The second electron miniband of an InAs/InP superlattice with seven layers in 21 nm

At zero in-plane momentum, an electron's envelope u(z) has H = −(d/dz) p (d/dz) + V, with p = (38.1/m) meV nm² for a relative mass m. These model layers repeat without end:

layer | material | d (nm) | V (meV) | m
1 | InP | 3 | 600 | 0.08
2 | InAs | 4 | 0 | 0.023
3 | InP | 3 | 600 | 0.08
4 | InAs | 3.5 | 0 | 0.023
5 | InAs0.5P0.5 | 3.5 | 300 | 0.05
6 | InP | 1 | 600 | 0.08
7 | InAs | 3 | 0 | 0.023

Enclose miniband 2 for all Bloch vectors, in meV.

All bounds are rounded outwards (lower ones down, upper ones up). Widths, gaps and percentages come from the printed bounds.

A free (Neumann) cut lets u jump, so it can only lower the levels. A hard (Dirichlet) one forces u = 0, and can only raise them. Neither leaves any dependence on the Bloch vector. Cutting all seven interfaces leaves boxes with levels V + p(jπ/d)², from j = 0 if free and j = 1 if hard. Here p ≈ 476.25, 1657, 476.25, 1657, 762.0, 476.25, 1657 and pπ²/d² ≈ 522.3, 1022, 522.3, 1335, 613.9, 4700, 1817. Rounded outwards, the free levels start 0, 0, 0 and the hard ones 914, 1022, 1123.

Cutting through the middles of layers 1, 3 and 6 leaves three wells.

between layers | lowest free levels ≥ | lowest hard levels ≤
1 and 3 | 172.2, 737.3 | 205.0, 1064.0
3 and 6 | 176.2, 475.8 | 197.1, 666.8
6 and 1 | 177.4 | 365.0

Sorted, these put miniband 2 in [176.2, 205.0] and miniband 3 above 177.4, which doesn't separate them.

Each level is certified by a count. A layer's solution with end values u and w gives ⟨H − E⟩ = a(u² + w²) − 2buw, where q = √(|E − V|/p), a = pq cot qd and b = pq/sin qd (hyperbolic if E < V). Adding these forms gives an exact Schur complement, a cyclic matrix in which neighbouring interfaces couple by −b (the last by +b if u is antiperiodic). So the levels below E number Σ ⌊qd/π⌋, over layers with E > V, plus that matrix's negative pivots (Wittrick–Williams).

By Floquet theory the bottom of miniband 2 is the second antiperiodic level. At E = 190, with p and q unrounded in the later columns:

layer | E − V | q | qd | a | b
1 | −410 | 0.9278 | 2.784 | 445.28 | 54.84
2 | 190 | 0.3387 | 1.355 | 123.17 | 574.38
3 | −410 | 0.9278 | 2.784 | 445.28 | 54.84
4 | 190 | 0.3387 | 1.185 | 227.63 | 605.44
5 | −110 | 0.3799 | 1.330 | 333.08 | 164.70
6 | −410 | 0.9278 | 0.928 | 605.67 | 414.21
7 | 190 | 0.3387 | 1.016 | 347.66 | 660.01

From the interface before layer 1, the diagonal is 792.94, 568.45, 568.45, 672.91, 560.71, 938.75, 953.33 and the corner entry 660.01. These rounded entries have pivots 793, 565, −15.8, 863, 136, 739, 2.1, of the same signs as the exact ones, so the count is 0 + 1 = 1 and the bottom is above 190.

The top of miniband 2 is the second periodic level. At E = 195.2:

layer | E − V | q | qd | a | b
1 | −404.8 | 0.9219 | 2.766 | 442.565 | 55.477
2 | 195.2 | 0.3433 | 1.373 | 113.908 | 579.938
3 | −404.8 | 0.9219 | 2.766 | 442.565 | 55.477
4 | 195.2 | 0.3433 | 1.201 | 220.121 | 609.759
5 | −104.8 | 0.3709 | 1.298 | 328.134 | 166.777
6 | −404.8 | 0.9219 | 0.922 | 604.108 | 414.922
7 | 195.2 | 0.3433 | 1.030 | 341.613 | 663.365

From the interface before layer 1, the diagonal is 784.178, 556.473, 556.473, 662.686, 548.255, 932.242, 945.721 and the corner entry −663.365. These rounded entries have pivots 784, 553, −52.2, 722, 33.0, 90.0, −43.8, of the same signs as the exact ones, so the count is 0 + 2 = 2 and the top is below 195.2.

Bisecting on the same count gives the levels for each choice of cut:

cut at | bottom ≥ | top ≤ | excess over the last row's width | time
every interface | 0 | 1022 | 2.0×10⁴% | –
every barrier | 176.2 | 205.0 | 463% | 0.3 s
middle of layer 1 only | 188.8 | 200.0 | 119% | 0.1 s on average
middle of layer 2 only | 184.8 | 243.0 | 1037% | –
middle of layer 3 only | 179.5 | 195.6 | 214% | –
middle of layer 4 only | 181.9 | 239.4 | 1023% | –
middle of layer 5 only | 187.9 | 224.4 | 613% | –
middle of layer 6 only | 184.9 | 196.3 | 123% | –
middle of layer 7 only | 189.97 | 195.29 | 3.9% | –
no cut | 190.04 | 195.16 | – | 92 ms

With no cut, the bottom is also at most 190.05 and the top at least 195.15, so the width lies in [5.10, 5.12]. Miniband 1 ends in [179.21, 179.22], so the gap below lies in [10.82, 10.84]. Miniband 3 starts in [244.08, 244.09], so the gap above lies in [48.92, 48.94].